Relaxation rate of a birth–death process with division

A count n = 0, 1, 2, … rises by one at rate b(n) = 4 + n (inflow + division) and falls by one at rate d(n) = 3n + 0.25n(n − 1) (decay + pairwise competition). Bound the generator's gap Δ, with no cut-off on n.

Bounds are rounded outwards (lower ones down, upper ones up), and the constant B in Hardy's inequality is rounded up. Percentages come from the printed bounds.

For any observable f, the differences f(n+1) − f(n) decay under a tridiagonal matrix whose row n is −d(n), a(n) = b(n) + d(n+1), −b(n+1). Constants drop out, so its lowest level is Δ. A positive trial vector with successive ratios v(n) gives Chen's Barta-type bound Δ ≥ inf κ(n), κ = a(n) − d(n)/v(n−1) − b(n+1)v(n).
With v = 1, κ = 0.5n + 2, and runs 2, 2.5, 3, 3.5, 4, 4.5, …. Its least value is at n = 0, so Δ ≥ 2.

From π(n+1)/π(n) = b(n)/d(n+1), the equilibrium π runs 0.228, 0.304, 0.234, 0.134, 0.062, 0.025, 0.0088, 0.0028, …, with median 1. Hardy's inequality gives Δ ≥ 1/(4B), where B is the largest product of a tail's probability and the resistance Σ1/(πb) between it and the median. From the unrounded π, the largest on each side are 1/b(0) = 1/4 for n = 0 and 0.234 × 1.37 for n ≥ 3. So Δ ≥ 1/(4 × 0.321) ≥ 0.778.

To force κ ≥ x, take p(n) = b(n+1)v(n) from the pivots p(n) = a(n) − x − b(n)d(n)/p(n−1):
n | b | d | a | p at x = 2.82, rounded down | at 2.83, up
0 | 4 | 0 | 7 | 4.18 | 4.17
1 | 5 | 3 | 11.5 | 5.09 | 5.08
2 | 6 | 6.5 | 16.5 | 6.01 | 6
3 | 7 | 10.5 | 22 | 6.95 | 6.92
4 | 8 | 15 | 28 | 7.91 | 7.83
5 | 9 | 20 | 34.5 | 8.92 | 8.69
6 | 10 | 25.5 | 41.5 | 10 | 9.33
7 | 11 | 31.5 | 49 | 11.5 | 9.04
8 | 12 | 38 | 57 | 14.5 | 3.73
9 | 13 | 45 | 65.5 | – | −94.1
As p(8) ≥ b(9), continue with v = 1. Then κ(9 + j) − 2.82 ≥ 0.5j + 3.68 ≥ 0, so Δ ≥ 2.82. The pivot −94.1 shows that a finite block has a level at or below 2.83, so Δ ≤ 2.83.

The same two tests, with x optimized:
pivots kept | tail v | Δ ≥ | Δ ≤ | width over the best upper bound | seconds
2 | 1 | 2.30 | 4.78 | 88% | 0.03
4 | 1 | 2.68 | 3.28 | 21% | 0.03
6 | 1 | 2.804 | 2.904 | 3.5% | 0.03
7 | 1 | 2.8180 | 2.853 | 1.2% | 0.03
9 | 1 | 2.82350 | 2.8266 | 0.11% | 0.03
11 | 1 | 2.82391 | 2.82411 | 0.0071% | 0.03
13 | 1 | 2.82393 | 2.82395 | <0.001% | 0.03

So 2.82393 ≤ Δ ≤ 2.82395, a width of under 0.001% of the upper bound. Hardy reaches 28% of that bound, and v = 1 reaches 71%. The test function n has ⟨b⟩/Var n ≈ 5.63/1.94, about 1.03 times that bound (uncertified).